Raising a lower bound a few operators at a time: 6 electrons in 5 orbitals of the molecule CC1(O)CC1 with its C2–O bond stretched to 2.90 Å

The molecule C₄H₈O (SMILES CC1(O)CC1, with its heavy atoms numbered from the left), with its C2–O bond stretched from 1.40 to 2.90 Å. Bond lengths in Å: C2–C5 1.50. We keep 6 electrons in 5 localized RHF/6-31G orbitals, and freeze the other 34. Filled in the mean field: 1 = sp(O), 2 = σ(C2–O), 3 = σ(C2–C5). Empty: 4 = σ*(C2–O), 5 = σ*(C2–C5).

Let a_p and b_p remove an up and a down electron from orbital p, and E_pq = a_p†a_q + b_p†b_q. Then H = Σ h_pq E_pq + ½ Σ (pq|rs) (E_pq E_rs − δ_qr E_ps) is defined by these rounded integrals, with h_pq = h_qp and (pq|rs) = (qp|rs) = (rs|pq). Any others are set to zero. That can drop small repulsion integrals. With that and the rounding, this H is only a model of the active space. Energies are in millihartree.
h11 = −3044, h22 = −2343, h33 = −2197, h44 = −1884, h55 = −1346, h12 = −117, h14 = 47, h15 = 1, h23 = −22, h24 = 273, h25 = 48, h34 = −23, h35 = −130, h45 = −154
(11|11) = 859, (11|22) = 567, (11|33) = 162, (11|44) = 317, (11|55) = 163, (22|22) = 519, (22|33) = 235, (22|44) = 366, (22|55) = 234, (33|33) = 661, (33|44) = 422, (33|55) = 606, (44|44) = 506, (44|55) = 417, (55|55) = 604
(12|12) = 82, (14|14) = 28, (23|23) = 8, (24|24) = 142, (25|25) = 11, (34|34) = 26, (35|35) = 155, (45|45) = 27
(11|12) = −15, (11|14) = 3, (11|15) = 7, (11|23) = 7, (11|24) = −204, (11|25) = −44, (11|34) = 8, (11|35) = 19, (11|45) = 30, (22|12) = 26, (22|14) = −15, (22|23) = 11, (22|24) = −120, (22|25) = −28, (22|34) = 12, (22|35) = 38, (22|45) = 25, (33|12) = 11, (33|14) = −10, (33|15) = −4, (33|23) = −7, (33|24) = 110, (33|25) = 38, (33|34) = −14, (33|35) = 20, (33|45) = −19, (44|12) = 17, (44|14) = −14, (44|15) = −2, (44|23) = 10, (44|24) = 72, (44|25) = 4, (44|34) = 2, (44|35) = 104, (44|45) = −6, (55|12) = 11, (55|14) = −10, (55|15) = −4, (55|23) = −8, (55|24) = 106, (55|25) = 36, (55|34) = −8, (55|45) = −19
(12|14) = −47, (12|15) = −10, (12|35) = 3, (14|15) = 6, (14|35) = −3, (15|24) = −2, (23|24) = 4, (23|25) = 3, (23|34) = 12, (23|35) = 18, (23|45) = 12, (24|25) = 26, (24|34) = 2, (24|35) = 38, (24|45) = −14, (25|34) = 8, (25|35) = −4, (25|45) = 6, (34|35) = 3, (34|45) = 24, (35|45) = 2

E₀ is the lowest energy of this finite-basis H for N↑ = 3 up and N↓ = 3 down electrons. Write u_p = a_p†a_p and d_p = b_p†b_p for the occupations. ⟨H⟩ is linear in the moments, the expectation values of normal-ordered products, which make up the reduced density matrices (RDMs). As H is real, we can take the state to be real, so that a product and its adjoint have the same moment. We also average every state over exchanging up and down, so that ⟨d1⟩ = ⟨u1⟩ and so on. Minimizing ⟨H⟩ over all values of the moments that meet a chosen set of necessary conditions is a semidefinite program, and gives a lower bound (the variational 2-RDM method, or bootstrap).

The N-representability conditions that we impose are:
- Sum rules: ⟨(N↑ − 3)X⟩ = ⟨(N↓ − 3)X⟩ = 0, where X is 1, a_p†a_q or b_p†b_q.
- Box bounds: a product of occupations has a moment between 0 and 1, and any other moment is within ±0.5.
- ⟨A†A⟩ ≥ 0 for each single operator A that is a product of one or two creators or annihilators.
- The square O†O has ⟨O†O⟩ ≥ 0 for every real combination O of the operators in a chosen basis, so that their moment matrix ⟨A†B⟩ is positive semidefinite. It has a block for each way of changing N↑ and N↓, up to exchanging them: a†a (with b†b and 1), a†b, aa, ba, a†a†, a†b†, a and a†. Complete blocks give the P (pair), Q (hole pair) and G (particle–hole) conditions.

This H is small enough to diagonalize, so we do that first. To make a trial state, we take the main kets of the exact lowest state, and optimize and round their amplitudes. This trial state, which we don't normalize, gives an upper bound. In its kets, pq creates the singlet pair a_p†b_q† + a_q†b_p†, and pp creates a_p†b_p†.
ψ = 200|11 22 33⟩ − 59|11 33 44⟩ + 33|11 24 33⟩ − 18|11 22 55⟩ − 14|11 33 45⟩ + 8|11 25 33⟩ − 7|11 24 35⟩ + 5|11 44 55⟩ − 5|12 33 44⟩ − 5|14 22 33⟩ − 4|11 25 34⟩ + 4|11 35 44⟩ − 3|11 22 35⟩ − 3|11 22 44⟩ + 3|11 23 44⟩ − 3|11 24 55⟩ − 3|11 33 55⟩ − 2|22 33 44⟩ − |12 33 45⟩
Its energy is U ≈ −9517.450, and its correlation energy, counted from its first ket, is 64. The orbitals hold 2.00, 1.78, 1.98, 0.21 and 0.03 electrons. By the gap we mean U minus the lower bound, and by a gain or loss a rise or fall of the lower bound. We also solve with complete blocks beforehand, and use that bound and E₀ to judge our progress and decide when to stop.

We start from 76 operators, and add 3 by a quick search that, after each solve, takes the candidate with the highest estimated gain per operator. That gives this basis:
Complete blocks: a†a, a†b
Block a†b†: a1†b1†, a2†b2†, a4†b4†
The bound is then −9525.67.

At each step we look for single operators or small groups that would rule out the current minimizer, and shortlist them, mainly by cheap estimates that use ψ. We try each candidate by solving again, and keep the one that raises the bound most per operator. Those that we show or work through are picked afterwards: the winner, and a sample that favours large gains and violations. Choices are made before rounding, and ties or very near ties are broken arbitrarily. Gains, losses and computed bounds follow from the rounded gaps, so a very small gain or loss shows as zero. Moments, matrix entries, weights and other diagnostics are each rounded from unrounded values, so they can disagree in the last digits, or show as zero when small. Numbers are computed in floating point unless they are called proved. Proved bounds are rounded outwards, and the windows between them come from the printed numbers, as do percentages. By the minimizer we mean the optimal moments, taken near their analytic centre if they aren't unique.

The dual solution is a certificate: it writes ⟨H⟩ as the bound plus nonnegative terms, such as weighted squares. A term's slack is its value in ψ, so the slacks add up to the gap and show where the bound, or ψ, falls short. In a tight certificate, an operator's square can therefore have a large weight only if the operator nearly annihilates ψ. A certificate's split into squares isn't unique, so squares that we quote in different places can come from different splits. If a square averages to −v at the minimizer, forcing it up to zero should raise the bound by about kv²/2, where k is its stiffness. A new operator often gains more than that, since it allows other squares too. One extra solve gives the stiffness of every square: 1/k = gᵀ(∇²Φ)⁻¹g, where g is the gradient of that average with respect to the independent moments, and Φ = −μ Σ log det is the interior-point solver's barrier, summed over the blocks and scalar inequalities, at the central path's point with μ = gap/200.

Step 1. The gap is 8.22. We try 28 candidates, and show 11.
Slack in each block or other part of the certificate, leaving out any that rounds to zero: a†a 5.2, a†b 2.5, a†b† 0.5.
Terms with most slack, taking at most one from each block: the square of a4†a5 + b4†b5 + 0.76 a3†a4 + 1.85 + … with weight 62 has 1.8; the square of a5†b5 + 0.82 a3†b4 − 0.5 a3†b2 − 0.38 a5†b4 + … with weight 102 has 1.2; the square of a1†b1† + 0.53 a2†b2† + 0.17 a4†b4† with weight 204 has 0.5.
(a) The minimizer has ⟨a1†b1†b4a2⟩ = 0.010 (0.001 in ψ; coefficient −188 in ⟨H⟩, counting every term with this moment) and ⟨u4⟩ = 0.122 (0.107 in ψ). For A = a1†b1†, B = a2†b4† and C = a2†b2†,
⟨A†A⟩ = 1 − 2⟨u1⟩ + ⟨u1d1⟩ = 0.001
⟨A†B⟩ = ⟨a1†b1†b4a2⟩ = 0.010, ⟨B†B⟩ = 1 − ⟨u2⟩ − ⟨u4⟩ + ⟨u2d4⟩ = 0.032
⟨A†C⟩ = ⟨a1†b1†b2a2⟩ = 0.001, ⟨B†C⟩ = −⟨a2†a4⟩ + ⟨d2a2†a4⟩ = 0.048, ⟨C†C⟩ = 1 − 2⟨u2⟩ + ⟨u2d2⟩ = 0.08
So O = A − 0.8B + 0.4C has ⟨O†O⟩ = −0.012, against 0.0039 in ψ.
Adding a2†b4† would give the enlarged matrix the lowest eigenvalue −0.0073, whose eigenvector's square has stiffness 20000, which suggests a gain of 0.53. It gains 0.91.
(b) The minimizer has ⟨a1†b1†b4a2⟩ = 0.010 (0.001 in ψ; coefficient −188 in ⟨H⟩) and ⟨u4⟩ = 0.122 (0.107 in ψ). For A = a1†b1†, B = a4†b2† and C = a2†b2†,
⟨A†A⟩ = 1 − 2⟨u1⟩ + ⟨u1d1⟩ = 0.001
⟨A†B⟩ = ⟨a1†b1†b4a2⟩ = 0.010, ⟨B†B⟩ = 1 − ⟨u2⟩ − ⟨u4⟩ + ⟨u2d4⟩ = 0.032
⟨A†C⟩ = ⟨a1†b1†b2a2⟩ = 0.001, ⟨B†C⟩ = −⟨a2†a4⟩ + ⟨d2a2†a4⟩ = 0.048, ⟨C†C⟩ = 1 − 2⟨u2⟩ + ⟨u2d2⟩ = 0.08
So O = A − 0.8B + 0.4C has ⟨O†O⟩ = −0.012, against 0.0039 in ψ.
Adding a4†b2† would give eigenvalue −0.0073 and stiffness 20000, so we expect 0.53. It gains 0.91.
(c) The minimizer has ⟨a3†b3†b5a5⟩ = −0.104 (−0.087 in ψ; coefficient 310 in ⟨H⟩), ⟨u3d3⟩ = 0.97 and ⟨u5d5⟩ = 0.0088. For O = b5a5 + 0.1 b3a3,
⟨O†O⟩ = ⟨u5d5⟩ + 0.01⟨u3d3⟩ + 0.2⟨a3†b3†b5a5⟩ = 0.0088 + 0.0097 − 0.0208 = −0.0023, against 0.00043 in ψ.
Adding b3a3 and b5a5 would give eigenvalue −0.0023 and stiffness 100000, so we expect 0.26. They gain 0.28.
Gains from other candidates: a2†b4† and a2†b5† → 1.65; a2†b4†, a2†b5† and a4†b2† → 1.89; a2†b4†, a4†b2† and a5†b2† → 1.89; a2†b5† → 0.16; a3†b3† → 0.54; a4†b2† and a5†b2† → 1.65; a5†b1† → 0.21; a5†b4† → 0.52.
We keep a2†b4†, which puts a pair into σ(C2–O) and σ*(C2–O).

Step 2. The gap is 7.31. We try 27 candidates, and show 10.
(a) The minimizer has ⟨u4⟩ = 0.117 (0.107 in ψ) and ⟨a2†a4⟩ = 0.092 (0.097 in ψ; coefficient 1092 in ⟨H⟩). For A = a4†b2†, B = a2†b2† and C = a5†b2†,
⟨A†A⟩ = 1 − ⟨u2⟩ − ⟨u4⟩ + ⟨u2d4⟩ = 0.0315
⟨A†B⟩ = −⟨a2†a4⟩ + ⟨d2a2†a4⟩ = 0.0444, ⟨B†B⟩ = 1 − 2⟨u2⟩ + ⟨u2d2⟩ = 0.0786
⟨A†C⟩ = −⟨a4†a5⟩ + ⟨d2a4†a5⟩ = −0.0222, ⟨B†C⟩ = −⟨a2†a5⟩ + ⟨d2a2†a5⟩ = 0.0115, ⟨C†C⟩ = 1 − ⟨u2⟩ − ⟨u5⟩ + ⟨u2d5⟩ = 0.103
So O = A − 0.6B + 0.3C has ⟨O†O⟩ = −0.0017, against 0.00089 in ψ.
Adding a4†b2† and a5†b2† would give eigenvalue −0.0043 and stiffness 83000, so we expect 0.77. They gain 0.98, and separately they gain 0.19 and 0.10.
(b) The minimizer has ⟨u2d2⟩ = 0.849 (0.862 in ψ) and ⟨a2†a4⟩ = 0.092 (0.097 in ψ; coefficient 1092 in ⟨H⟩). For A = a2†b2†, B = a2†b4†, C = a2†b5† and D = a4†b4†,
⟨A†A⟩ = 1 − 2⟨u2⟩ + ⟨u2d2⟩ = 0.0786
⟨A†B⟩ = −⟨a2†a4⟩ + ⟨d2a2†a4⟩ = 0.0444, ⟨B†B⟩ = 1 − ⟨u2⟩ − ⟨u4⟩ + ⟨u2d4⟩ = 0.0315
⟨A†C⟩ = −⟨a2†a5⟩ + ⟨d2a2†a5⟩ = 0.0115, ⟨B†C⟩ = −⟨a4†a5⟩ + ⟨d2a4†a5⟩ = −0.022, ⟨C†C⟩ = 1 − ⟨u2⟩ − ⟨u5⟩ + ⟨u2d5⟩ = 0.103
⟨A†D⟩ = ⟨a2†b2†b4a4⟩ = −0.2567, ⟨B†D⟩ = −⟨a2†a4⟩ + ⟨d4a2†a4⟩ = −0.136, ⟨C†D⟩ = ⟨a2†b5†b4a4⟩ = −0.011, ⟨D†D⟩ = 1 − 2⟨u4⟩ + ⟨u4d4⟩ = 0.851
So O = A − 0.7B − 0.2C + 0.2D has ⟨O†O⟩ = −0.0044, against 0.0035 in ψ.
Adding a2†b5† would give eigenvalue −0.0036 and stiffness 77000, so we expect 0.50. It gains 0.74.
Gains from other candidates: a4a3 and a5a3 → 0.32; b3a3, b2a4 and b5a5 → 0.60; a3†b3† → 0.59; a3†b5† → 0.06; a5†b1† → 0.12; a5†b2† → 0.10; a5†b4† → 0.34; a5†b5† → 0.07.
We keep a2†b5†, which puts a pair into σ(C2–O) and σ*(C2–C5).

Step 3. The gap is 6.57. We try 26 candidates, and show 9.
(a) The minimizer has ⟨a3†b3†b4a4⟩ = −0.09 (−0.01 in ψ; coefficient 52 in ⟨H⟩). For A = a3†b3†, B = a2†b2†, C = a4†b4† and D = a5†b5†,
⟨A†A⟩ = 1 − 2⟨u3⟩ + ⟨u3d3⟩ = 0.011
⟨A†B⟩ = ⟨a2†b2†b3a3⟩ = 0.006, ⟨B†B⟩ = 1 − 2⟨u2⟩ + ⟨u2d2⟩ = 0.080
⟨A†C⟩ = ⟨a3†b3†b4a4⟩ = −0.092, ⟨B†C⟩ = ⟨a2†b2†b4a4⟩ = −0.255, ⟨C†C⟩ = 1 − 2⟨u4⟩ + ⟨u4d4⟩ = 0.85
⟨A†D⟩ = ⟨a3†b3†b5a5⟩ = −0.10, ⟨B†D⟩ = ⟨a2†b2†b5a5⟩ = −0.05, ⟨C†D⟩ = ⟨a4†b4†b5a5⟩ = 0.00, ⟨D†D⟩ = 1 − 2⟨u5⟩ + ⟨u5d5⟩ = 0.97
So O = A + 0.8B + 0.3C + 0.1D has ⟨O†O⟩ = −0.048, against 0.0080 in ψ.
Adding a3†b3† and a5†b5† would give eigenvalue −0.030 and stiffness 1500, so we expect 0.68. They gain 1.71, and separately they gain 0.36 and 0.03.
(b) The minimizer has ⟨a3†b3†b4a4⟩ = −0.092 (−0.01 in ψ; coefficient 52 in ⟨H⟩), ⟨u2⟩ = 0.884, ⟨u3⟩ = 0.983, ⟨u4⟩ = 0.116, ⟨u2d2⟩ = 0.848, ⟨u3d3⟩ = 0.977, ⟨u4d4⟩ = 0.08, ⟨a2†b2†b3a3⟩ = 0.006 and ⟨a2†b2†b4a4⟩ = −0.255. For O = a3†b3† + 0.9 a2†b2† + 0.4 a4†b4†,
⟨O†O⟩ = [1 − 2⟨u3⟩ + ⟨u3d3⟩] + 0.81[1 − 2⟨u2⟩ + ⟨u2d2⟩] + 0.16[1 − 2⟨u4⟩ + ⟨u4d4⟩] + 1.8⟨a2†b2†b3a3⟩ + 0.8⟨a3†b3†b4a4⟩ + 0.72⟨a2†b2†b4a4⟩ = 0.011 + 0.065 + 0.136 + 0.011 − 0.074 − 0.184 = −0.035, against 0.030 in ψ.
Adding a3†b3† would give eigenvalue −0.019 and stiffness 1400, so we expect 0.25. It gains 0.36.
Gains from other candidates: a4a3 and a5a3 → 0.25; b3a3, b2a4 and b5a5 → 0.57; a4†b2† → 0.24; a4†b2† and a5†b2† → 0.47; a4†b5† → 0.33; a5†b4† → 0.39; a5†b5† → 0.03.
We keep a3†b3† and a5†b5†. To see why a3†b3† and a5†b5† go together, note that a3†b3†|11 22 55⟩ = a5†b5†|11 22 33⟩. These kets have amplitudes −18 and 200 in ψ, so they cancel in a3†b3† + 0.09 a5†b5†. Its square averages to 0.00022 in ψ, against 0.0080 for a3†b3† alone. The new certificate has a5†b5† in the square of a3†b3† + 0.11 a5†b5† + 0.08 a4†b4† + 0.06 a2†b2† + …, with weight 270, and its cross terms with a5†b5† supply 57 of the coefficient 310 of ⟨a3†b3†b5a5⟩ in ⟨H⟩.

Step 4. The gap is 4.86. We try 23 candidates, and show 8.
Terms with most slack: the square of a4†a5 + b4†b5 + 0.86 u5 − 1.86 + … with weight 52 has 1.2; the square of a3†b3† + 0.22 a1†b1† + 0.21 a2†b2† − 0.11 a2†b4† + … with weight 247 has 0.6; the square of a5†b5 + 0.9 a2†b5 + 0.75 a2†b4 + 0.62 a4†b5 + … with weight 75 has 0.5.
(a) The minimizer has ⟨u4⟩ = 0.114 (0.107 in ψ). For A = a2†a4† and B = a2†a5†,
⟨A†A⟩ = 1 − ⟨u2⟩ − ⟨u4⟩ + ⟨u2u4⟩ = 0.0049
⟨A†B⟩ = −⟨a4†a5⟩ + ⟨u2a4†a5⟩ = −0.0260, ⟨B†B⟩ = 1 − ⟨u2⟩ − ⟨u5⟩ + ⟨u2u5⟩ = 0.104
So O = A + 0.2B has ⟨O†O⟩ = −0.0013, against 0.00045 in ψ.
Adding a2†a4† and a2†a5† would give eigenvalue −0.0015 and stiffness 220000, so we expect 0.25. They gain 0.29.
(b) The minimizer has ⟨u2d2⟩ = 0.855 (0.862 in ψ). For A = a2†b2†, B = a4†b4†, C = a4†b5† and D = a5†b4†,
⟨A†A⟩ = 1 − 2⟨u2⟩ + ⟨u2d2⟩ = 0.0819
⟨A†B⟩ = ⟨a2†b2†b4a4⟩ = −0.2544, ⟨B†B⟩ = 1 − 2⟨u4⟩ + ⟨u4d4⟩ = 0.854
⟨A†C⟩ = ⟨a2†b2†b5a4⟩ = −0.059, ⟨B†C⟩ = −⟨a4†a5⟩ + ⟨d4a4†a5⟩ = −0.006, ⟨C†C⟩ = 1 − ⟨u4⟩ − ⟨u5⟩ + ⟨u4d5⟩ = 0.88
⟨A†D⟩ = ⟨a2†b2†b5a4⟩ = −0.059, ⟨B†D⟩ = −⟨a4†a5⟩ + ⟨d4a4†a5⟩ = −0.006, ⟨C†D⟩ = ⟨a4†b5†b4a5⟩ = 0.01, ⟨D†D⟩ = 1 − ⟨u4⟩ − ⟨u5⟩ + ⟨u4d5⟩ = 0.88
So O = A + 0.3B + 0.07C + 0.07D has ⟨O†O⟩ = −0.0022, against 0.00070 in ψ.
Adding a4†b5† and a5†b4† would give eigenvalue −0.0045 and stiffness 45000, so we expect 0.46. They gain 0.81, and separately they gain 0.28 and 0.30.
Gains from other candidates: a4a3 and a5a3 → 0.31; a1†b2† → 0.01; a4†b1† → 0.07; a4†b2† → 0.16; a4†b5† → 0.28; a5†b4† → 0.30.
We keep a4†b5† and a5†b4†. The new certificate has a4†b5† in the square of a2†b2† − 0.51 a2†b4† + 0.3 a1†b1† + 0.05 a4†b5† + …, with weight 308, and its cross terms with a4†b5† supply 31 of the coefficient 104 of ⟨a2†b2†b5a4⟩ in ⟨H⟩.

Step 5. The gap is 4.05. We try 21 candidates, and show 9.
Slack by part: a†a 2.87, a†b 0.66, a†b† 0.52.
The off-diagonal moments that lower the minimizer's energy most, relative to ψ, are ⟨a3†b3†b5a5⟩ = −0.099 (−0.087 in ψ; coefficient 310 in ⟨H⟩), ⟨a3†b3†b4a4⟩ = −0.044 (−0.013 in ψ; coefficient 52 in ⟨H⟩), ⟨a2†a4⟩ = 0.0957 (0.0969 in ψ; coefficient 1092 in ⟨H⟩) and ⟨a4†a5⟩ = 0.0272 (0.0251 in ψ; coefficient −616 in ⟨H⟩).
add | lowest eigenvector of the enlarged matrix | eigenvalue −v | eigenvector's square in ψ | k | kv²/2 | gain
a4a3, a5a3 | a5a3 − 0.2 a4a3 | −0.0010 | 0.00033 | 300000 | 0.15 | 0.19
b2a2, b3a3, b4a4, b5a5 | 0.7 b5a5 + 0.6 b4a4 + 0.2 b2a2 + 0.1 b3a3 | −0.016 | 0.0016 | 3800 | 0.49 | 0.61
b2a2, b4a4, b5a5 | 0.7 b4a4 + 0.6 b5a5 + 0.2 b2a2 | −0.0068 | 0.0054 | 3600 | 0.08 | 0.11
b3a3, b5a5 | b5a5 + 0.1 b3a3 | −0.0017 | 0.00044 | 120000 | 0.17 | 0.18
a2†a4†, a2†a5† | a2†a4† + 0.2 a2†a5† | −0.00092 | 0.00030 | 300000 | 0.13 | 0.18
a1†b2† | 0.9 a1†b2† − 0.2 a2†b2† − 0.2 a1†b1† + 0.2 a2†b4† + … | −0.00044 | 0.000027 | 360000 | 0.03 | 0.12
a1†b3† | 0.7 a2†b2† + 0.7 a1†b3† − 0.3 a2†b4† + 0.2 a4†b4† + … | −0.0014 | 0.00019 | 9000 | 0.01 | 0.02
a2†b1† | a2†b1† − 0.2 a1†b1† − 0.2 a2†b2† + 0.1 a3†b3† + … | −0.00040 | 0.000034 | 410000 | 0.03 | 0.11
a3†b5† | 0.7 a2†b4† + 0.5 a3†b5† − 0.4 a1†b1† + 0.2 a2†b5† + … | −0.00053 | 0.00079 | 35000 | <0.01 | 0.01
We keep b2a2, b3a3, b4a4 and b5a5. Note that b5a5|11 22 55⟩ = b3a3|11 22 33⟩. These kets have amplitudes −18 and 200 in ψ, so they cancel in b5a5 + 0.09 b3a3. Its square averages to 0.00030 in ψ, against 0.0080 for b5a5 alone. The new certificate has b3a3 in the square of b5a5 + 0.3 b4a4 + 0.11 b3a3 + 0.1 b2a2, with weight 101.

Step 6. The gap is 3.44. We try 29 candidates.
As a check, we then solve for each operator not yet in block ba, with these gains: b1a1 → 0.00; b2a1 → 0.01; b3a1 → 0.00; b4a1 → 0.00; b5a1 → 0.00; b1a2 → 0.01; b3a2 → 0.00; b4a2 → 0.17; b5a2 → 0.03; b1a3 → 0.00; b2a3 → 0.00; b4a3 → 0.00; b5a3 → 0.01; b1a4 → 0.00; b2a4 → 0.17; b3a4 → 0.00; b5a4 → 0.05; b1a5 → 0.00; b2a5 → 0.03; b3a5 → 0.01; b4a5 → 0.05.
And for each not yet in block a†b†: a1†b2† → 0.10; a1†b3† → 0.01; a1†b4† → 0.01; a1†b5† → 0.00; a2†b1† → 0.09; a2†b3† → 0.01; a3†b1† → 0.01; a3†b2† → 0.00; a3†b4† → 0.00; a3†b5† → 0.04; a4†b1† → 0.01; a4†b2† → 0.07; a4†b3† → 0.01; a5†b1† → 0.00; a5†b2† → 0.01; a5†b3† → 0.00.
The best of these is also the best of our candidates. We keep b4a2, which takes a pair from σ(C2–O) and σ*(C2–O).

Step 7. The gap is 3.27. We try 29 candidates, and show 12.
Terms with most slack: the square of u5 + d5 + 0.92 u3 − 2.39 + … with weight 460 has 0.7; the square of a3†b3† + 0.21 a2†b2† + 0.11 a4†b4† + 0.1 a5†b5† + … with weight 216 has 0.31; the square of a5†b5 + 0.93 a3†b3 + 0.73 a3†b5 − 0.26 a5†b4 + … with weight 195 has 0.25.
(a) The minimizer has ⟨a2†b4†b5a3⟩ = −0.0043 (−0.0018 in ψ; coefficient 48 in ⟨H⟩), ⟨u3d5⟩ = 0.00644 (0.0075 in ψ), ⟨u2d4⟩ = 0.0299, ⟨u3d4⟩ = 0.104, ⟨u4d4⟩ = 0.080, ⟨d4a2†a3⟩ = −0.0055, ⟨d4a2†a4⟩ = −0.0433, ⟨d3a4†a5⟩ = 0.0252, ⟨d4a3†a4⟩ = 0.000 and ⟨a3†b5†b4a4⟩ = −0.0006. For O = b5a3 + 0.4 b4a2 − 0.2 b4a3 + 0.2 b4a4,
⟨O†O⟩ = ⟨u3d5⟩ + 0.16⟨u2d4⟩ + 0.04⟨u3d4⟩ + 0.04⟨u4d4⟩ + 0.8⟨a2†b4†b5a3⟩ − 0.4⟨d3a4†a5⟩ + 0.4⟨a3†b5†b4a4⟩ − 0.16⟨d4a2†a3⟩ + 0.16⟨d4a2†a4⟩ − 0.08⟨d4a3†a4⟩ = 0.01858 (diagonal) − 0.01981 (cross terms) = −0.00123, against 0.0018 in ψ.
Adding b4a3 and b5a3 would give eigenvalue −0.0023 and stiffness 120000, so we expect 0.32. They gain 0.36, and separately they gain 0.00 and 0.03.
(b) For A = a2†b1† and B = a2†b2†,
⟨A†A⟩ = 1 − ⟨u1⟩ − ⟨u2⟩ + ⟨u1d2⟩ = 0.00025
⟨A†B⟩ = −⟨a1†a2⟩ + ⟨d2a1†a2⟩ = −0.0070, ⟨B†B⟩ = 1 − 2⟨u2⟩ + ⟨u2d2⟩ = 0.084
So O = A + 0.1B has ⟨O†O⟩ = −0.00031, against 0.000038 in ψ.
Adding a2†b1† would give eigenvalue −0.00041 and stiffness 670000, so we expect 0.06. It gains 0.10.
Gains from other candidates: a4a3 and a5a3 → 0.19; b4a1 → 0.01; b5a3 → 0.03; b5a4 → 0.04; b3a5 → 0.01; a2†a4† and a2†a5† → 0.20; a1†b2† → 0.11; a2†b3† → 0.01; a3†b5† → 0.07; a5†b3† → 0.05.
We keep b4a3 and b5a3. The new certificate has b4a3 in the square of b5a3 + 0.4 b4a4 + 0.33 b5a5 − 0.22 b4a3 + …, with weight 194.

Step 8. The gap is 2.911. We try 49 candidates, and show 8.
Slack by part: a†a 1.96, a†b 0.49, ba 0.23, a†b† 0.23.
(a) The minimizer has ⟨u4⟩ = 0.1104 (0.1069 in ψ) and ⟨a1†a3†a4a2⟩ = 0.0010 (0.0000 in ψ; coefficient 0 in ⟨H⟩). For A = a2†a4†, B = a1†a3† and C = a2†a5†,
⟨A†A⟩ = 1 − ⟨u2⟩ − ⟨u4⟩ + ⟨u2u4⟩ = 0.0052
⟨A†B⟩ = ⟨a1†a3†a4a2⟩ = 0.0010, ⟨B†B⟩ = 1 − ⟨u1⟩ − ⟨u3⟩ + ⟨u1u3⟩ = 0.0002
⟨A†C⟩ = −⟨a4†a5⟩ + ⟨u2a4†a5⟩ = −0.0245, ⟨B†C⟩ = ⟨a1†a3†a5a2⟩ = −0.0010, ⟨C†C⟩ = 1 − ⟨u2⟩ − ⟨u5⟩ + ⟨u2u5⟩ = 0.104
So O = A − 0.7B + 0.2C has ⟨O†O⟩ = −0.0015, against 0.00045 in ψ.
Adding a1†a3†, a2†a4† and a2†a5† would give eigenvalue −0.0010 and stiffness 9200, so we expect 0.005. They gain 0.079.
(b) The minimizer has ⟨u4⟩ = 0.1104 (0.1069 in ψ) and ⟨a2†a4†a5a3⟩ = −0.0025 (−0.0014 in ψ; coefficient 16 in ⟨H⟩). For A = a2†a4†, B = a3†a5† and C = a2†a5†,
⟨A†A⟩ = 1 − ⟨u2⟩ − ⟨u4⟩ + ⟨u2u4⟩ = 0.0052
⟨A†B⟩ = ⟨a2†a4†a5a3⟩ = −0.0025, ⟨B†B⟩ = 1 − ⟨u3⟩ − ⟨u5⟩ + ⟨u3u5⟩ = 0.0013
⟨A†C⟩ = −⟨a4†a5⟩ + ⟨u2a4†a5⟩ = −0.0245, ⟨B†C⟩ = −⟨a2†a3⟩ + ⟨u5a2†a3⟩ = 0.004, ⟨C†C⟩ = 1 − ⟨u2⟩ − ⟨u5⟩ + ⟨u2u5⟩ = 0.104
So O = A + 0.6B + 0.2C has ⟨O†O⟩ = −0.0020, against 0.00026 in ψ.
Adding a2†a4†, a2†a5† and a3†a5† would give eigenvalue −0.0014 and stiffness 74000, so we expect 0.073. They gain 0.196.
(c) The minimizer has ⟨u3u5⟩ = 0.00530 (0.0061 in ψ), ⟨u3u4⟩ = 0.106 and ⟨u3a4†a5⟩ = 0.0249. For O = a5a3 − 0.23 a4a3,
⟨O†O⟩ = ⟨u3u5⟩ + 0.0529⟨u3u4⟩ − 0.46⟨u3a4†a5⟩ = 0.00530 + 0.00561 − 0.01145 = −0.00054, against 0.00035 in ψ.
Adding a4a3 and a5a3 would give eigenvalue −0.00054 and stiffness 470000, so we expect 0.069. They gain 0.080.
Gains from other candidates: b3a2, b5a4 and b4a5 → 0.136; b5a4, b3a5 and b4a5 → 0.171; b4a5 → 0.045; a2†a4† and a2†a5† → 0.078; a4†b2† and a5†b2† → 0.073.
We keep a2†a4†, a2†a5† and a3†a5†.

Step 9. The gap is 2.715. We try 37 candidates, and show 6.
Off the diagonal, the energy is lowered most by ⟨a3†b3†b5a5⟩ = −0.093 (−0.087 in ψ; coefficient 310 in ⟨H⟩), ⟨a2†b3†b5a4⟩ = −0.037 (−0.028 in ψ; coefficient 152 in ⟨H⟩) and ⟨d4a3†a5⟩ = −0.0124 (−0.0093 in ψ; coefficient 416 in ⟨H⟩).
add | eigenvector | −v | in ψ | k | kv²/2 | gain
a5a2, a4a3, a5a3 | a5a3 − 0.2 a4a3 − 0.08 a5a2 | −0.000053 | 0.00029 | 860000 | 0.001 | 0.002
b5a4, b4a5 | 0.8 b5a5 + 0.4 b4a4 − 0.4 b4a5 − 0.3 b5a4 + … | −0.00090 | 0.00083 | 39000 | 0.016 | 0.036
b4a5 | 0.8 b5a5 − 0.4 b4a5 + 0.4 b4a4 − 0.2 b5a3 + … | −0.00058 | 0.00072 | 47000 | 0.008 | 0.021
a3†a4† | 0.9 a2†a4† + 0.2 a3†a5† + 0.2 a2†a5† + 0.1 a3†a4† | −0.000079 | 0.00019 | 2900000 | 0.009 | 0.021
a1†b2† | 0.9 a1†b2† + 0.3 a3†b3† − 0.2 a2†b2† + 0.2 a2†b4† + … | −0.00036 | 0.000073 | 110000 | 0.007 | 0.064
a2†b1† | 0.9 a2†b1† + 0.4 a3†b3† − 0.08 a1†b1† − 0.08 a2†b2† + … | −0.00031 | 0.000080 | 100000 | 0.005 | 0.063
We keep a1†b2†, which puts a pair into sp(O) and σ(C2–O). Note that a1†b2†|12 33 44⟩ = −a4†b4†|11 22 33⟩. These kets have amplitudes −5 and 200 in ψ, so they cancel in a1†b2† − 0.025 a4†b4†. Its square averages to 0.000049 in ψ, against 0.00058 for a1†b2† alone. The new certificate has a1†b2† in the square of a1†b2† − 0.14 a1†b1† + 0.05 a2†b4† + 0.03 a2†b2† − 0.011 a4†b4† + …, with weight 589, and its cross terms with a1†b2† supply 33 of the coefficient 104 of ⟨d2a1†a2⟩ in ⟨H⟩.

With 17 operators added, the bound is −9520.101 and the gap is 2.651. We stop here, because little is left to gain in this way.

To judge what completing one block would gain, we can add up kv²/2 over the negative eigenvectors that it would have at the last minimizer:
block | lowest eigenvalue | Σ kv²/2 | gain
aa | −0.00012 | 0.010 | 0.030
ba | −0.0034 | 0.17 | 0.355
a†a† | −0.00035 | 0.005 | 0.067
a†b† | −0.0019 | 0.049 | 0.297
Completing every block, which gives all of P, Q and G, would leave a gap of 2.102. Adding the T1 and T2 conditions as well, ⟨O†O + OO†⟩ ≥ 0 for every cubic O, would leave 0.505.

To see which of the first 8 choices still matter, we take each out of the final basis in turn:
operators | gain when added | loss if removed now
a2†b4† | 0.91 | 1.64
a2†b5† | 0.74 | 0.45
a3†b3†, a5†b5† | 1.71 | 1.09
a4†b5†, a5†b4† | 0.81 | 0.93
b2a2, b3a3, b4a4, b5a5 | 0.61 | 1.03
b4a2 | 0.17 | 0.335
b4a3, b5a3 | 0.36 | 0.206
a2†a4†, a2†a5†, a3†a5† | 0.196 | 0.196

The sum-of-squares certificate for the conditions that we chose, rounded to rational numbers and verified in exact arithmetic, proves E₀ ≥ −9520.101. These are some of its main squares:
weight | operator | slack
614 | d3 + 0.97 d5 + 0.74 u5 − 2.28 + … | 0.40
515 | b3†b5 + 0.63 a3†a5 + 0.13 u4 + 0.1 a5†a3 + … | 0.31
348 | u3 + 0.85 u5 + 0.49 u2 − 1.38 + … | 0.13
254 | a2†b2† − 0.51 a2†b4† + 0.22 a4†b4† − 0.12 a2†b5† + … | 0.05
137 | a2†b4 − 0.61 a4†b4 + 0.51 a2†b2 + 0.5 a1†b1 + … | 0.05
77 | b5a3 + 0.75 b4a4 + 0.64 b5a5 + 0.4 b4a2 + … | 0.13
Note that d3|11 22 33⟩ = |11 22 33⟩. So this ket of ψ is annihilated by d3 − 1. Its square averages to 0.010 in ψ, against 1.0 for d3 alone.

With the trial state, we have proved −9520.101 ≤ E₀ ≤ −9517.450, a window of 2.651, or 4.1% of ψ's correlation energy. Our earlier diagonalization gave E₀ ≈ −9517.954, so the lower bound is off by 2.147 and the upper by 0.504.